One electron on the bare nuclei of C₃H₂N₂ (SMILES N#CCC#N)

The 7 nuclei of C₃H₂N₂ are fixed by this idealized Z-matrix, in bohr and degrees:
N1
C2 N1 2.2
C3 C2 2.75 N1 180
C4 C3 2.75 C2 113
N5 C4 2.2 C3 180
H6 C3 2.05 C2 109 C4 −120
H7 C3 2.05 C2 109 C4 120
One nonrelativistic electron in ℝ³ has H = −½Δ − Σ Zᵢ/rᵢ in atomic units. We enclose the deepest levels of this ion, C₃H₂N₂³³⁺.

Bounds are rounded outwards (lower ones down, upper ones up). Percentages come from the printed numbers.

Near a nucleus Z, the other 6 attract by Φ + U₁ + U₂ + …, where the multipole Uₗ has the angular mean square (Mₗrˡ)²/(2l+1), so M₁ is the field. Its 1s level should be near e = −Z²/2 − Φ. Distances are shown rounded, but all sums use them unrounded.
N1: Φ = 6/2.2 + 6/4.95 + 6/6.53 + 7/8.26 + 2×1/5.94 ≈ 6.042, so e ≈ −30.542. The fields, 1.2 from C2, 0.24 from C3, 0.14 from C4, 0.10 from N5 and 2 more, combine to M₁ = 1.76; M₂ = 0.645 and M₃ = 0.269.
C2: Φ = 7/2.2 + 6/2.75 + 6/4.59 + 7/6.53 + 2×1/3.93 ≈ 8.252, so e ≈ −26.252. The fields, 1.4 from N1, 0.79 from C3, 0.29 from C4, 0.16 from N5 and 2 more, combine to M₁ = 0.303; M₂ = 1.01 and M₃ = 0.189.
C3: Φ = 2×7/4.95 + 2×6/2.75 + 2×1/2.05 ≈ 8.168, so e ≈ −26.168. The fields, 0.79 from C2, 0.79 from C4, 0.29 from N1, 0.29 from N5 and 2 more, combine to M₁ = 0.918; M₂ = 0.284 and M₃ = 0.263.
C4: Φ = 7/6.53 + 6/4.59 + 6/2.75 + 7/2.2 + 2×1/3.90 ≈ 8.255, so e ≈ −26.255. The fields, 1.4 from N5, 0.79 from C3, 0.29 from C2, 0.16 from N1 and 2 more, combine to M₁ = 0.301; M₂ = 1.01 and M₃ = 0.189.
N5: Φ = 7/8.26 + 6/6.53 + 6/4.95 + 6/2.2 + 2×1/5.91 ≈ 6.044, so e ≈ −30.544. The fields, 1.2 from C4, 0.24 from C3, 0.14 from C2, 0.10 from N1 and 2 more, combine to M₁ = 1.76; M₂ = 0.645 and M₃ = 0.269.

Cutting space into disjoint balls and their exterior, with Neumann conditions, lowers every level. For a nucleus alone in a ball of radius d, the slopes of hydrogen's regular s and p solutions at Zd give floors, in units of Z²: N (d = 0.8) has its first two levels above −0.503×49 and −0.181×49; C (d = 0.9) has its first two levels above −0.504×36 and −0.183×36; H (d = 0.6) has no level under −2.557. In C2's ball the others attract by at most Σ Z/(distance − 0.9) ≈ 7/1.3 + 6/1.85 + 6/3.69 + 7/5.63 + 2×1/3.03, which rounds up to 12.2. The exterior's potential is harmonic, so it is lowest on some ball's surface. For each ball, here are that attraction, the floors under its first two levels, and the floor under the potential on its surface.
ball | others | first | second | surface
N1, N5 | 8.2 | −32.9 | −17.1 | −17.0
C2, C4 | 12.2 | −30.4 | −18.8 | −18.9
C3 | 11.7 | −29.9 | −18.3 | −18.4
H6 (the worst H) | 10.8 | −13.4 | – | −12.5
So at most 5 levels lie under ρ = −18.9, set by C2's surface, and the ground energy is at least −32.9, against −578 for the united atom.

With that count, Temple's lower bound lies about σ²/(−18.9 − e) under the energy of a trial function with variance σ². A plain 1s has σ² ≈ M₁²/Z² + 9M₂²/2Z⁴ + 45M₃²/Z⁶. The factor 1 + Σ Uₗ(1/(lZ²) + r/((l+1)Z)), over l ≤ L, cancels those multipoles and gains about 9M₁²/4Z⁴ + 15M₂²/2Z⁶ + 525M₃²/8Z⁸.
N1: σ² ≈ 1.76²/49 + 0.645²/534 + 0.269²/2614 ≈ 0.064, and with every remainder bounded it is at most 0.064, costing 0.064/11.6 = 0.0055. Polarizing gains 0.0029 + 2.7×10⁻⁵ + 8.2×10⁻⁷, and leaves σ² ≤ 0.0012, 0.00013, 8.1×10⁻⁵ for L = 1, 2, 3.
C2: σ² ≈ 0.303²/36 + 1.01²/288 + 0.189²/1037 ≈ 0.0061, and with every remainder bounded it is at most 0.0064, costing 0.0064/7.35 = 0.00087. Polarizing gains 0.00016 + 0.00016 + 1.4×10⁻⁶, and leaves σ² ≤ 0.0038, 9.8×10⁻⁵, 4.8×10⁻⁵ for L = 1, 2, 3.
C3: σ² ≈ 0.918²/36 + 0.284²/288 + 0.263²/1037 ≈ 0.024, and with every remainder bounded it is at most 0.025, costing 0.025/7.27 = 0.0034. Polarizing gains 0.0015 + 1.3×10⁻⁵ + 2.7×10⁻⁶, and leaves σ² ≤ 0.00041, 0.00012, 3.0×10⁻⁵ for L = 1, 2, 3.
C4: σ² ≈ 0.301²/36 + 1.01²/288 + 0.189²/1037 ≈ 0.0061, and with every remainder bounded it is at most 0.0063, costing 0.0063/7.36 = 0.00086. Polarizing gains 0.00016 + 0.00016 + 1.4×10⁻⁶, and leaves σ² ≤ 0.0038, 9.8×10⁻⁵, 4.8×10⁻⁵ for L = 1, 2, 3.
N5: σ² ≈ 1.76²/49 + 0.645²/534 + 0.269²/2614 ≈ 0.064, and with every remainder bounded it is at most 0.064, costing 0.064/11.6 = 0.0055. Polarizing gains 0.0029 + 2.7×10⁻⁵ + 8.2×10⁻⁷, and leaves σ² ≤ 0.0012, 0.00013, 8.1×10⁻⁵ for L = 1, 2, 3.

Lehmann's method treats the 5 functions together: if (H−λ)(H−ρ) is negative on the span of m of them, m levels lie between λ and ρ. Terms between sites are bounded by Cauchy–Schwarz. This and Ritz's upper bounds take 0.6 s of interval arithmetic. The table has each level's enclosure without polarization, its widths before rounding as L grows, and the best enclosure.
level | near | L=0 | widths at L=1, 2, 3 | best | width/Φ
1 | N5 | [−30.5493, −30.5437] | 0.0001, 1×10⁻⁵, 6×10⁻⁶ | [−30.546711, −30.546704] | 0.0001%
2 | N1 | [−30.5476, −30.5420] | 0.0001, 1×10⁻⁵, 6×10⁻⁶ | [−30.544995, −30.544987] | 0.0001%
3 | C4 | [−26.25629, −26.25541] | 0.0005, 2×10⁻⁵, 1×10⁻⁵ | [−26.25576, −26.25574] | 0.0002%
4 | C2 | [−26.25299, −26.25211] | 0.0005, 2×10⁻⁵, 1×10⁻⁵ | [−26.25246, −26.25244] | 0.0002%
5 | C3 | [−26.1709, −26.1675] | 6×10⁻⁵, 2×10⁻⁵, 1×10⁻⁵ | [−26.16902, −26.16899] | 0.0004%

Only the rounding of the Z-matrix makes Φ differ within {N1, N5} and {C2, C4}, which symmetry would make equivalent. The C levels spread over at least 0.0867, from C4 up to C3. To more digits N5's e is in [−30.5437664, −30.5437663], so level 1 lies between 0.00293 and 0.00295 below it. The balls' −32.9 was 7.7% too low.